Weighted cluster bounds for the mass-imbalanced Hubbard model on a chain with four-rings and three sites per cell at n = 1/3

Spin-½ electrons move on an infinite one-dimensional lattice with sites A, B and C in each cell. Each cell's bonds, with the far end's cell offset in brackets, are of three types:
  α: A–B
  β: B–C
  γ: A–B(1), B–A(1)
Coordination numbers are 3 for A, 4 for B, and 1 for C.

  H = Σ_bonds [−t↑ T↑_ij − t↓ T↓_ij] + Σ_sites U d_i,

with T↑_ij = c†_i↑ c_j↑ + h.c., T↓_ij = c†_i↓ c_j↓ + h.c., n_i = n_i↑ + n_i↓ and d_i = n_i↑ n_i↓. Here t↑ = 1, t↓ = 0.8 and U = 8. There are n = 1/3 electrons per site, or 1 per cell, with any magnetization, and e is the ground-state energy per site. How well do clusters of 2 to 7 sites bound e from below?

Bounds are rounded outwards (lower ones down, upper ones up), and levels are rounded down unless marked “about”. Unless stated otherwise, gaps and percentages come from the printed numbers.

Single bonds. Sharing each site's terms equally among its bonds writes H − μ Σ n_i, with μ = −2, as a sum of two-site operators h.
  α, 1 per cell (1 = A, 2 = B): h = −T↑_12 − 0.8 T↓_12 + (8/3) d_1 + 2 d_2 + (2/3) n_1 + 0.5 n_2. With N = 0 to 4 electrons the lowest levels are 0, 7/12 − (1/12)√145 ≥ −0.4202, 0.1707, 3 and 7.
  β, 1 per cell (1 = B, 2 = C): h = −T↑_12 − 0.8 T↓_12 + 2 d_1 + 8 d_2 + 0.5 n_1 + 2 n_2. The levels are 0, 0, 1.3552, 8.75 − 0.25√241 ≥ 4.8689 and 15.
  γ, 2 per cell (1 = A, 2 = B): the same h as α.
A cell has ⟨Σ n_i⟩ = 1, so e ≥ [−0.4202 + 0 + 2 × (−0.4202) − 2]/3 ≥ −1.0869.

Upper bounds come from trial states. Uncorrelated sites, filled at random so as to minimize just the on-site terms, have energy 0. A Hartree–Fock state (local spins up to 0.25, a net spin of 0.17 per site) gives e ≤ −0.6159. Matrix-product states of bond dimension 16, 40 and 100 give e ≤ −0.6316, −0.6370 and −0.6380. A gap is the distance from a lower bound to −0.6380, relative to the energy 0.6380 gained over the uncorrelated sites.

Anderson's clusters. Averaging a ground state over the lattice's symmetries keeps its energy and gives equivalent terms equal means. So if a cluster operator h has the same total coefficient, for each type of term, as one cell of H − μ Σ n_i, then 3e − μ = ⟨h⟩, which is at least the lowest level λ of h over all sectors of particle number and Sᶻ. Each bound has its own best μ, and a cluster's means refer to a mixture of the lowest states of h with the right density. Several clusters (I, II, …) may share h, and then their λ add. In equal sharing, each of them counts once for every symmetric copy that it has per cell. The table gives the lower bound on e when each total is shared equally, and when the shares are optimized. Sites are named by position, so B1 is site B of cell 1.
row | sites | shape | bonds | largest sector | equal weights | optimized | gap | seconds
(a) | A0 B0 C0; A0 B0 A1 | path; path | 1α 1β; 1α 1γ | 9 | −1.0244 | −0.9429 | 48% | 0.2
(b) | A0 B0 C0; A0 B1 C1 | path; path | 1α 1β; 1β 1γ | 9 | −1.0541 | −1.0541 | 65% | 0.1
(c) | A0 B0 C0 A1 | star | 1α 1β 1γ | 36 | −0.8944 | −0.8768 | 37% | 0.1
(d) | A0 B0 C0 A1 B1 | 4-ring, one dangling site | 2α 1β 2γ | 100 | −0.8261 | −0.8208 | 29% | 0.2
(e) | A0 A1 B1 C1 A2 | star | 1α 1β 2γ | 100 | −0.8105 | −0.8105 | 27% | 0.1
(f) | A0 B0 C0 A1 B1 C1 | 4-ring, two dangling sites | 2α 2β 2γ | 400 | −0.8162 | −0.8162 | 28% | 0.3
(g) | A0 B0 A1 B1 C1 A2 | 4-ring, two dangling sites | 2α 1β 3γ | 400 | −0.7918 | −0.7635 | 20% | 0.8
(h) | A0 B0 A1 B1 C1 A2 B2 | two 4-rings, one dangling site | 3α 1β 4γ | 1225 | −0.7475 | −0.7083 | 11% | 2
With equal weights (f) loses to some smaller cluster. At equal size, optimized (e) beats (d) despite having fewer bonds.

Number the sites as listed, from 1. Row (a) has bonds α 12, β 23 in I and α 12, γ 23 in II. Its optimized weights, at μ = −1.4, round to
  h on I = −0.09 T↓_12 − 0.8 T↓_23 − 0.02 T↑_12 − T↑_23 + 0.24 d_1 + 1.49 d_2 + 8 d_3 + 0.01 n_1 + 0.71 n_2 + 1.4 n_3.
  h on II = −0.71 T↓_12 − 1.6 T↓_23 − 0.98 T↑_12 − 2 T↑_23 + 4.13 d_1 + 3.63 d_3 + 6.51 d_2 − 0.03 n_1 + 1.42 n_3 + 0.69 n_2.
With 0, 1, 2, … electrons the lowest levels are about 0.000, −0.019, −0.0002, 0.25, 1.32, 4.43, 13.97 on I; 0.00, −1.415, −1.414, 0.01, 3.98, 9.87, 18.43 on II. The proved minima give e ≥ [−0.0192 − 1.4147 − 1.4]/3 ≥ −0.9447. A separate certificate, not shown, has less rounded coefficients, and its own minima over all particle numbers give −0.9429.

Row (d) has bonds α 12 45, β 23, γ 15 24. Its optimized weights, at μ = −1.64, round to
  h = −0.58 T↓_12 − 0.22 T↓_45 − 0.8 T↓_23 − 0.41 T↓_15 − 1.19 T↓_24 − 0.64 T↑_12 − 0.36 T↑_45 − T↑_23 − 0.65 T↑_15 − 1.35 T↑_24 + 3.68 d_1 + 4.32 d_4 + 6.15 d_2 + 1.85 d_5 + 8 d_3 + 0.67 n_1 + 0.97 n_4 + 1.21 n_2 + 0.43 n_5 + 1.64 n_3.
The levels are about 0.00, −0.823, −0.822, −0.13, 1.00, 3.16, 5.68, 10.08, 15.72, 23.76, 33.84. The proved minimum gives e ≥ [−0.8232 − 1.64]/3 ≥ −0.8211. A separate certificate with less rounded coefficients gives −0.8208.

Row (g) has bonds α 12 34, β 45, γ 14 23 46. Its optimized weights, at μ = −0.85, round to
  h = −0.27 T↓_12 − 0.53 T↓_34 − 0.8 T↓_45 − 0.74 T↓_14 − 0.21 T↓_23 − 0.65 T↓_46 − 0.38 T↑_12 − 0.62 T↑_34 − T↑_45 − 0.89 T↑_14 − 0.36 T↑_23 − 0.75 T↑_46 + 3.44 d_1 + 2.51 d_3 + 2.05 d_6 + 1.14 d_2 + 6.86 d_4 + 8 d_5 + 0.43 n_1 + 0.24 n_3 + 0.18 n_6 − 0.01 n_2 + 0.86 n_4 + 0.85 n_5.
The levels are about 0.00, −1.09, −1.441, −1.439, −1.07, −0.40, 0.79, 2.31, 4.71, 7.62, 11.80, 19.59, 29.10. The proved minimum gives e ≥ [−1.4408 − 0.85]/3 = −0.7636. A separate certificate with less rounded coefficients gives −0.7635.

Row (h) has bonds α 12 34 67, β 45, γ 14 23 37 46. In its certificate, at μ = −0.9, h is the sum over rows of the coefficient times the average of the operators.
operators | equal share | mean at equal shares (uncertified) | optimized coefficient, rounded
T↑_ij on α bonds, total −1:
  T↑_12, T↑_67 | 2/3 | 0.15 | −0.43
  T↑_34 | 1/3 | 0.20 | −0.57
T↓_ij on α bonds, total −0.8:
  T↓_12, T↓_67 | 2/3 | 0.27 | −0.3
  T↓_34 | 1/3 | 0.31 | −0.5
T↑_ij on γ bonds, total −2:
  T↑_14, T↑_46 | 1/2 | 0.41 | −1.01
  T↑_23, T↑_37 | 1/2 | 0.43 | −0.99
T↓_ij on γ bonds, total −1.6:
  T↓_14, T↓_46 | 1/2 | 0.31 | −0.85
  T↓_23, T↓_37 | 1/2 | 0.28 | −0.75
d_i on A, total 8:
  d_1, d_6 | 2/3 | 0.003 | 3.89
  d_3 | 1/3 | 0.01 | 4.11
d_i on B, total 8:
  d_2, d_7 | 2/3 | 0.003 | 2.54
  d_4 | 1/3 | 0.03 | 5.46
n_i on A, total 0.9:
  n_1, n_6 | 2/3 | 0.28 | 0.3
  n_3 | 1/3 | 0.46 | 0.6
n_i on B, total 0.9:
  n_2, n_7 | 2/3 | 0.33 | 0.19
  n_4 | 1/3 | 0.62 | 0.71
The terms that leave no choice add −T↑_45 − 0.8 T↓_45 + 8 d_5 + 0.9 n_5.
The levels are about 0.00, −0.87, −1.225, −1.226, −1.16, −0.79, −0.19, 1.02, 2.42, 4.30, 6.38, 8.83, 13.61, 20.16, 29.40. The proved minimum gives e ≥ [−1.2259 − 0.9]/3 ≥ −0.7087. A separate certificate with less rounded coefficients gives −0.7083. Equal weights let ⟨n_4⟩ exceed ⟨n_2⟩ by 0.29, and the optimum brings both to about 0.46.

Reweighting (h) gains 0.0392, or 36% of its gap at equal weights. By the unrounded bounds of separate runs, reweighting only n_i gives 74% of that gain, only d_i gives 34%, only T↑_ij gives 1% and only T↓_ij gives 1%. Reweighting all but n_i gives 45%, all but d_i gives 83%, all but T↑_ij gives 84% and all but T↓_ij gives 87%.

The gap 0.0703 of (h) splits among the terms of H by the difference of their uncertified means:
term | coefficient per site | mean in the bound | in the best trial state | part of the gap
T↑_ij on α bonds | −1/3 | 0.2940 | 0.3586 | −0.0215
T↓_ij on α bonds | −4/15 | 0.2722 | 0.3460 | −0.0197
T↑_ij on β bonds | −1/3 | 0.3743 | 0.2480 | 0.0421
T↓_ij on β bonds | −4/15 | 0.1860 | 0.2619 | −0.0202
T↑_ij on γ bonds | −2/3 | 0.3788 | 0.2628 | 0.0773
T↓_ij on γ bonds | −8/15 | 0.2803 | 0.2550 | 0.0135
Three smaller terms, not listed, make up −0.0012.

Result: −0.7083 ≤ e ≤ −0.6380, a gap of 11%. The lower bound comes from the separate certificate for row (h). The best mean-field energy found, −0.6159, is too high by 0.0221 to 0.0924.